O⁶⁺ with a screening length of 1.5, lowest ³Pᵉ state: a lower bound from the local energy, built term by term

Electrons 1 and 2 move around a fixed nucleus of charge 8. Their distances from it are a and b, and from each other u, and ∇ acts on the coordinates of both. A plasma screens each interaction over a length of 1.5. E is the lowest level with orbital angular momentum 1 and even parity. In atomic units
  H = −∇²/2 + V, with V = −8 exp(−2a/3)/a − 8 exp(−2b/3)/b + exp(−2u/3)/u.
A large variational calculation gives E ≈ −6.5858 (computed). The task is to prove a lower bound without a basis set.

For x ≥ 0, 1 − 2x/(2 + x) ≤ exp(−x) ≤ 1 − 12x/(12 + 6x + x²). So for lower bounds V may be replaced by the smaller, rational
  V = −8/a − 8/b + 1/u + 144/(27 + 9a + a²) + 144/(27 + 9b + b²) − 2/(3 + u).
The configurations are |a − b| ≤ u ≤ a + b. The cosines of the triangle's angles at 1, 2 and the nucleus are c₁ = (a² + u² − b²)/(2au), c₂ = (b² + u² − a²)/(2bu) and c = (a² + b² − u²)/(2ab). The Cartesian coordinates x₁, y₁, x₂, y₂ are measured from the nucleus. The lowest state with angular momentum 0 about the z axis is unique and has no nodes beyond those that its symmetry forces, so it is χ times a function of a, b and u that is symmetric in a and b, where χ = x₁y₂ − y₁x₂. As ∇²χ = 0, ∇²(χf) = χΔf, where Δf = ∇²f + 2∇χ·∇f/χ. Then
  |∇a|² = 1, |∇b|² = 1, |∇u|² = 2, ∇a·∇b = 0, ∇a·∇u = c₁, ∇b·∇u = c₂, Δa = 4/a, Δb = 4/b, Δu = 8/u.

The local energy of φ = χ exp(−S) is
  W = Hφ/φ = V + ΔS/2 − |∇S|²/2.
For any state ψ of this form, integration by parts gives ⟨ψ|H − W|ψ⟩ = ∫|∇ψ − ψ∇φ/φ|²/2 ≥ 0, so E ≥ inf W (Barta's inequality). Here S must be finite inside the region. It may have cusps, but no kink across a surface, which would add a delta function to W. W is concave in the coefficients of S, so optimizing them is a convex problem with one constraint for each configuration, and only a few constraints are active. Adding a multiple of f to S changes W at the rate Δf/2 − ∇S·∇f. It can raise the best bound by at most its coefficient times the sum of these rates, weighted by the active constraints' Lagrange multipliers. Limits are for ε → 0⁺. Where W diverges, the constraint is that its leading coefficient is not negative, and the rates are those of that coefficient. The rates use the printed coefficients. Multipliers and optimized values are only computed. The multipliers add up to 1, apart from those where W diverges, and negligible ones are left out. “Proved” means that W ≥ the bound, with its denominators cleared, was verified rigorously for all configurations by Bernstein subdivision. Proved bounds are rounded down, and the gaps and their percentages come from the bounds and E as printed.

Start with S = α(a + b) + βu, for which
  W = 2(α − 4)/a + 2(α − 4)/b + (4β + 1)/u − α² − β² − αβc₁ − αβc₂ + 144/(27 + 9a + a²) + 144/(27 + 9b + b²) − 2/(3 + u).
With β = 0.007 and α = 4, E ≥ −16.1 is proved, which leaves a gap of 9.5 to the computed E.
At the optimum, the active constraints are:
  (1) a = 1/ε + 5, b = 1/ε + 3, u = 8 (both far away, in the same direction from the nucleus): W → −α² − β² + β/2 − 5/88, multiplier 0.94
  (2) a = 1000, b = 1000, u = 2000 (in line on opposite sides of the nucleus): multiplier 0.06
  (3) a = 1 + ε, b = ε, u = 1 (electron 2 at the nucleus, in line on the same side of the nucleus): εW → 2α − 8, multiplier 4
Constraint (1) lies on a = 1/ε + 0.5u + 0.5ℓ, b = 1/ε + 0.5u − 0.5ℓ for some ℓ, where
  W → −β²(u² − ℓ²)/u² + (4β + 1)/u − 2/(3 + u) − (α + βℓ/u)²/2 − (α − βℓ/u)²/2.

Each new term comes from a scan of simple ones, with constants sized from the variational wave function. Every candidate in turn is added, with all the coefficients roughly optimized, and one is picked by how much of the gap it closes, with a penalty for a long Δf. The other candidates shown are sampled afterwards, favouring those that gain, but leaving out any that beat it or nearly tie. Pairs of the candidates shown are tried too, though some may be skipped. A pair is kept only if it looks clearly better than those tried that include the term picked and have no tiny coefficient. The search also tries dropping a term that it added earlier, or changing any constant in it. These tries are reported only when they are adopted.

Round 1. About 100 candidates are tried for a term γf, including these:
  f = (a − u)²/(0.5 + a + u) + (b − u)²/(0.5 + b + u).
  f = b²/(2 + a + u) + a²/(2 + b + u).
  f = ln(2 + a) + ln(2 + b), Δf = 4/(a(2 + a)) − 1/(2 + a)² + 4/(b(2 + b)) − 1/(2 + b)².
  f = b²/(5 + a + u)² + a²/(5 + b + u)².
With all the coefficients optimized again:
  f | rates at (1), (2), (3) | weighted sum | best γ | bound
  (a − u)²/(0.5 + a + u) + (b − u)²/(0.5 + b + u) | −11, −2.7, −3.6 | −25 | no gain (meaning under about 1% of what is left to gain)
  b²/(2 + a + u) + a²/(2 + b + u) | −9.0, −2.7, −0.22 | −9.5 | −0.25 | −15.2
  ln(2 + a) + ln(2 + b) | 0, −0.0080, 1 | 4.0 | 4.1 | −6.9
  b²/(5 + a + u)² + a²/(5 + b + u)² | 0, −0.0000024, −0.019 | −0.076 | no gain
Keep ln(2 + a) + ln(2 + b), so that S = α(a + b) + βu + γ(ln(2 + a) + ln(2 + b)).
With γ = 4, β = −0.063 and α = 2.17, E ≥ −6.91 is proved, which leaves a gap of 0.32.
At the optimum, the active constraints are:
  (1) a = 0.525, b = 0.525, u = 1.05 (in line on opposite sides of the nucleus): multiplier 0.52
  (2) a = 1.665, b = 0.355, u = 1.31 (in line on the same side of the nucleus): multiplier 0.48
Constraint (1) lies on a = 0.5u, b = 0.5u, where
  W = (8α + 4β − 31)/u + 8γ/(u(2 + 0.5u)) − γ/(2 + 0.5u)² + 288/(27 + 4.5u + 0.25u²) − 2/(3 + u) − (α + β + γ/(2 + 0.5u))².

Round 2. About 100 candidates are tried for a term δf, including these:
  f = (a − b)²/(3 + u)², Δf = 8(a − b)/(a(3 + u)²) − 8(a − b)/(b(3 + u)²) + 4/(3 + u)² − 16(a − b)²/(u(3 + u)³) + 8(a − b)(c₂ − c₁)/(3 + u)³ + 12(a − b)²/(3 + u)⁴.
  f = a²/(2 + a + b + u) + b²/(2 + a + b + u).
  f = au/(5 + a + u)² + bu/(5 + b + u)².
  f = (b − u)²/(0.2 + a)² + (a − u)²/(0.2 + b)².
  f = (b − u)³/(0.5 + a)² + (a − u)³/(0.5 + b)².
  f = (a − b)²/(1 + u), Δf = 8(a − b)/(a(1 + u)) − 8(a − b)/(b(1 + u)) + 4/(1 + u) − 8(a − b)²/(u(1 + u)²) + 4(a − b)(c₂ − c₁)/(1 + u)² + 4(a − b)²/(1 + u)³.
With all the coefficients optimized again:
  f | rates at (1), (2) | weighted sum | best δ | bound
  (a − b)²/(3 + u)² | 0.12, −0.68 | −0.26 | −0.49 | −6.82
  a²/(2 + a + b + u) + b²/(2 + a + b + u) | 0.47, −1.2 | −0.33 | −0.39 | −6.82
  au/(5 + a + u)² + bu/(5 + b + u)² | −0.051, 0.075 | 0.0095 | 5.6 | −6.86
  (b − u)²/(0.2 + a)² + (a − u)²/(0.2 + b)² | −16, −14 | −15 | −0.0068 | −6.84
  (b − u)³/(0.5 + a)² + (a − u)³/(0.5 + b)² | 5.2, −6.9 | −0.61 | −0.032 | −6.89
  (a − b)²/(1 + u) | 0.98, −5.3 | −2.0 | −0.080 | −6.79
Keep (a − b)²/(1 + u), so that S = α(a + b) + βu + γ(ln(2 + a) + ln(2 + b)) + δ(a − b)²/(1 + u).
With δ = −0.08, γ = 3.3, β = −0.1 and α = 2.43, E ≥ −6.8 is proved, which leaves a gap of 0.21.
At the optimum, the active constraints are:
  (1) a = 0.494, b = 0.494, u = 0.771 (103° apart as seen from the nucleus): multiplier 0.792
  (2) a = 8.52, b = 0.62, u = 7.9 (in line on the same side of the nucleus): multiplier 0.2
  (3) a = 1.4, b = 0.4, u = 1 (in line on the same side of the nucleus): multiplier 0.008
Constraint (1) lies on a = b, where
  W = −β²(4b² − u²)/(4b²) + 4(α − 4)/b + (4β + 1)/u + 2δ/(1 + u) + 4γ/(b(2 + b)) − γ/(2 + b)² + 288/(27 + 9b + b²) − 2/(3 + u) − (α + 0.5βu/b + γ/(2 + b))².

Round 3. Try other constants in the term ln(2 + a) + ln(2 + b), written as ln(k + a) + ln(k + b):
  k = 0.3: −7.632
  k = 1: −7.044
  k = 5: −6.730
Keep k = 5, so that S = α(a + b) + βu + γ(ln(5 + a) + ln(5 + b)) + δ(a − b)²/(1 + u).
With δ = −0.08, γ = 13.4, β = −0.09 and α = 1.32, E ≥ −6.731 is proved, which leaves a gap of 0.15.
At the optimum, the active constraints are:
  (1) a = 0.61, b = 0.61, u = 0.95 (102° apart as seen from the nucleus): multiplier 0.66
  (2) a = 1.295, b = 0.441, u = 1.021 (43° apart as seen from the nucleus): multiplier 0.34
  (3) a = ε + ε², b = ε², u = ε (both at the nucleus, in line on the same side of the nucleus): ε²W → 2α + 2γ/5 − 8, multiplier 0.42

Round 4. About 100 candidates are tried for a term ηf, including these:
  f = ab/(1 + a + b), Δf = 4a/(b(1 + a + b)) + 4b/(a(1 + a + b)) − 6a/(1 + a + b)² − 6b/(1 + a + b)² + 4ab/(1 + a + b)³.
  f = ab/(5 + a + b), Δf = 4a/(b(5 + a + b)) + 4b/(a(5 + a + b)) − 6a/(5 + a + b)² − 6b/(5 + a + b)² + 4ab/(5 + a + b)³.
  f = ln(0.2 + a) + ln(0.2 + b), Δf = 4/(a(0.2 + a)) − 1/(0.2 + a)² + 4/(b(0.2 + b)) − 1/(0.2 + b)².
  f = au/(a + b + u) + bu/(a + b + u), Δf = 2(4a²b − a²u + 4ab² − 4abu + 2au² − b²u + 2bu²)/(abu(a + b + u)).
With all the coefficients optimized again:
  f | rates at (1), (2), (3) | weighted sum | best η | bound
  ab/(1 + a + b) | −0.32, −0.069, 0 | −0.23 | −0.39 | −6.670
  ab/(5 + a + b) | −0.092, −0.011, 0 | −0.064 | −0.20 | −6.719
  ln(0.2 + a) + ln(0.2 + b) | −2.4, −1.6, 10 | 2.1 | 0.016 | −6.707
  au/(a + b + u) + bu/(a + b + u) | −0.69, 0.62, 0.5 | −0.035 | no gain
Keep ab/(1 + a + b), so that S = α(a + b) + βu + γ(ln(5 + a) + ln(5 + b)) + δ(a − b)²/(1 + u) + ηab/(1 + a + b).
With η = −0.4, δ = −0.2, γ = 10.2, β = −0.1 and α = 1.961, E ≥ −6.672 is proved, which leaves a gap of 0.086.
At the optimum, the active constraints are:
  (1) a = 0.796, b = 0.416, u = 0.88 (87° apart as seen from the nucleus): multiplier 0.885
  (2) a = 1.6, b = 1.2, u = 1.2 (48° apart as seen from the nucleus): multiplier 0.11
  (3) a = 3.05, b = 0.05, u = 3.1 (in line on opposite sides of the nucleus): multiplier 0.005
  (4) a = ε + ε², b = ε², u = ε (both at the nucleus, in line on the same side of the nucleus): ε²W → 2α + 2γ/5 − 8, multiplier 0.13

Round 5. About 100 candidates are tried for a term ζf, including these:
  f = b²/(5 + a + u)² + a²/(5 + b + u)².
  f = ln(1 + u), Δf = 8/(u(1 + u)) − 2/(1 + u)².
  f = ln(3 + u²), Δf = 20/(3 + u²) − 8u²/(3 + u²)².
  f = ab/(a + b + u), Δf = (a³ − 3a²b + 3a²u − 3ab² + b³ + 3b²u)/(abu(a + b + u)).
  f = ab/(5 + a + b).
  f = (a − b)²/(3 + u), Δf = 8(a − b)/(a(3 + u)) − 8(a − b)/(b(3 + u)) + 4/(3 + u) − 8(a − b)²/(u(3 + u)²) + 4(a − b)(c₂ − c₁)/(3 + u)² + 4(a − b)²/(3 + u)³.
With all the coefficients optimized again:
  f | rates at (1), (2), (3), (4) | weighted sum | best ζ | bound
  b²/(5 + a + u)² + a²/(5 + b + u)² | 0.016, −0.14, −1.2, 0 | −0.0072 | no gain
  ln(1 + u) | −0.32, 0.20, −1.4, 0 | −0.27 | −0.19 | −6.638
  ln(3 + u²) | 0.28, 0.64, −2.9, 0 | 0.30 | 0.16 | −6.632
  ab/(a + b + u) | −0.00032, −1.1, 17, 1 | 0.094 | 0.077 | −6.668
  ab/(5 + a + b) | 0.037, −0.62, 13, 0 | 0.030 | no gain
  (a − b)²/(3 + u) | 0.099, 0.42, −36, 0 | −0.046 | no gain
Keep ln(3 + u²), so that S = α(a + b) + βu + γ(ln(5 + a) + ln(5 + b)) + δ(a − b)²/(1 + u) + ηab/(1 + a + b) + ζ ln(3 + u²).
With ζ = 0.16, η = −0.44, δ = −0.22, γ = 10.4, β = −0.178 and α = 1.93, E ≥ −6.635 is proved, which leaves a gap of 0.049.
At the optimum, the active constraints are:
  (1) a = 0.84, b = 0.6, u = 1 (86° apart as seen from the nucleus): multiplier 0.9
  (2) a = 0.42, b = 0.1, u = 0.32 (in line on the same side of the nucleus): multiplier 0.06
  (3) a = 1.595, b = 0.195, u = 1.79 (in line on opposite sides of the nucleus): multiplier 0.04

Round 6. About 90 candidates are tried for a term κf, including these:
  f = ab/(a + b + u).
  f = au/(2 + a + u)² + bu/(2 + b + u)².
  f = 1/(2 + a + b + u), Δf = −4/(a(2 + a + b + u)²) − 4/(b(2 + a + b + u)²) − 8/(u(2 + a + b + u)²) + 4(2 + c₁ + c₂)/(2 + a + b + u)³.
One more from the sample is left out, because its weighted sum of rates is unreliable.
With all the coefficients optimized again:
  f | rates at (1), (2), (3) | weighted sum | best κ | bound
  ab/(a + b + u) | −0.38, 6.3, 2.5 | 0.14 | 0.065 | −6.626
  au/(2 + a + u)² + bu/(2 + b + u)² | −0.18, 1.4, 0.43 | −0.061 | −0.36 | −6.618
  1/(2 + a + b + u) | 0.19, −3.6, 0.063 | −0.042 | −0.25 | −6.625
Keep au/(2 + a + u)² + bu/(2 + b + u)², so that S = α(a + b) + βu + γ(ln(5 + a) + ln(5 + b)) + δ(a − b)²/(1 + u) + ηab/(1 + a + b) + ζ ln(3 + u²) + κ(au/(2 + a + u)² + bu/(2 + b + u)²).
With κ = −0.37, ζ = 0.13, η = −0.29, δ = −0.184, γ = 10.9, β = −0.149 and α = 1.828, E ≥ −6.619 is proved, which leaves a gap of 0.033.

So far, S = 1.828(a + b) − 0.149u + 10.9(ln(5 + a) + ln(5 + b)) − 0.184(a − b)²/(1 + u) − 0.29ab/(1 + a + b) + 0.13 ln(3 + u²) − 0.37(au/(2 + a + u)² + bu/(2 + b + u)²)
gives E ≥ −6.619. The gap is 0.35% of the first one. Optimized, all the terms give −6.618, and leaving out one that was added earlier would give:
  without ln(5 + a) + ln(5 + b): −14.4
  without (a − b)²/(1 + u): −6.782
  without ab/(1 + a + b): −6.658
  without ln(3 + u²): −6.650

The search went further. Those steps are left out, as each gained little or was not proved, but they did lead to a better bound. The best one proved is E ≥ −6.617, which leaves a gap of 0.031, and comes from
  S = 1.723(a + b) − 0.07u + 11.6(ln(5 + a) + ln(5 + b)) − 0.18(a − b)²/(1 + u) − 0.27ab/(1 + a + b) + 0.04 ln(3 + u²) − 0.6(au/(2 + a + u)² + bu/(2 + b + u)²) + 0.15(1/(2 + a + u) + 1/(2 + b + u)).